Where the heavier nuclei go in HeH₄⁵⁺ as a piece of the triangular lattice

Sites 1–5 are fixed in the xy plane at (0,0), (2,0), (2,2), (3,1) and (5,1), with x in units of 0.7 and y in units of 0.7√3. Arrangement I has He on 1; II has He on 2; III has He on 3; IV has He on 4; V has He on 5. The other sites hold protons. An electron in ℝ³ has H = −½Δ − Σ Zᵢ/rᵢ in atomic units, Zᵢ being the 5 charges and rᵢ its distances to them. How do I, II, III, IV and V rank by the ground energy E, and by E + U with the nuclear repulsion U?

Bounds are rounded outwards (lower ones down, upper ones up). Differences and the percentage come from the printed bounds.

First, each one's point group, its repulsion, and the upper bound from an atomic orbital exp(−Zᵢrᵢ) on the best site:
I (Cs): U = 5/1.4 + 5/√5.88 + 2/2.8 + 2/√13.72 is in [6.88762, 6.88763]. Site 1 feels the potential 1/1.4 + 1/2.42 + 1/2.8 + 1/3.70 ≈ 1.75, and gives E ≤ −3.74.
II (Cs): U = 6/1.4 + 6/√5.88 + 1/2.8 + 1/√13.72 is in [7.38719, 7.38720]. Site 2 feels the potential 2/1.4 + 2/2.42 ≈ 2.26, and gives E ≤ −4.23.
III (Cs): U = 5/1.4 + 6/√5.88 + 2/2.8 + 1/√13.72 is in [7.03004, 7.03005]. Site 3 feels the potential 1/1.4 + 2/2.42 + 1/2.8 ≈ 1.90, and gives E ≤ −3.88.
IV (Cs): U = 7/1.4 + 5/√5.88 + 1/2.8 + 1/√13.72 is in [7.68908, 7.68909]. Site 4 feels the potential 3/1.4 + 1/2.42 ≈ 2.56, and gives E ≤ −4.52.
V (Cs): U = 5/1.4 + 6/√5.88 + 1/2.8 + 2/√13.72 is in [6.94287, 6.94288]. Site 5 feels the potential 1/1.4 + 2/2.42 + 1/3.70 ≈ 1.81, and gives E ≤ −3.79.

By Lieb's monotonicity theorem, E can't fall if none of the 10 distances shrinks. No matching of equal nuclei does that for any two of I, II, III, IV and V.

Write E = −k²/2. Relative to −½Δ + k²/2, each k/rᵢ has the eigenvalue 1/n on the nth shell of Sturmians (hydrogen orbitals with exponent k) about its site. Raising these to 1/(N+1) past shell N can only strengthen the attraction, and dropping them only weaken it, so finite matrices enclose E (Birman–Schwinger). The table has these enclosures, and how many of the 10 pairs they order.
N | I | II | III | IV | V | by E | by E+U | time
2 | [−5.60, −2.65] | [−5.64, −2.94] | [−5.60, −2.73] | [−5.68, −3.12] | [−5.60, −2.71] | 0 | 0 | 0.2 s
4 | [−4.27, −3.47] | [−4.55, −3.94] | [−4.33, −3.67] | [−4.74, −4.21] | [−4.31, −3.59] | 0 | 0 | 0.2 s
6 | [−4.01, −3.73] | [−4.40, −4.21] | [−4.14, −3.93] | [−4.62, −4.46] | [−4.08, −3.82] | 7 | 0 | 0.4 s
8 | [−3.95, −3.81] | [−4.356, −4.272] | [−4.085, −3.991] | [−4.587, −4.516] | [−4.02, −3.90] | 8 | 3 | 1.1 s
11 | [−3.913, −3.857] | [−4.338, −4.301] | [−4.063, −4.021] | [−4.572, −4.541] | [−3.993, −3.943] | 10 | 7 | 7.3 s

N = 11 leaves open I/III, I/V, III/V in E + U. The ground state is invariant under its point group, and the same shells give a floor ρ under the second invariant level. So an invariant Gaussian trial function with variance σ² has Temple's E ≥ ⟨H⟩ − σ²/(ρ − ⟨H⟩).
I: 410 functions (17 s) give E ≤ ⟨H⟩ ≤ −3.890449 and σ² ≤ 0.000112; with ρ = −3.29, E(I) ≥ −3.890449 − 0.000112/0.600449 ≥ −3.89064.
III: 410 functions (21 s) give E ≤ ⟨H⟩ ≤ −4.046585 and σ² ≤ 0.000119; with ρ = −3.23, E(III) ≥ −4.046585 − 0.000119/0.816585 ≥ −4.04674.
V: 410 functions (16 s) give E ≤ ⟨H⟩ ≤ −3.973497 and σ² ≤ 0.000103; with ρ = −3.24, E(V) ≥ −3.973497 − 0.000103/0.733497 ≥ −3.97364.

With the best bounds above, the differences in E are II − IV in [0.203, 0.271], III − II in [0.254, 0.292], V − III in [0.07294, 0.07325] and I − V in [0.08285, 0.08320]. So IV < II < III < V < I. The widest enclosure is 5.7% of the least difference between IV and I, 0.65036. The differences in E + U are III − V in [0.01391, 0.01424], I − III in [0.01351, 0.01389], II − I in [0.052, 0.090] and IV − II in [0.030, 0.099]. So V < III < I < II < IV. III beats I and V beats I in spite of more repulsion.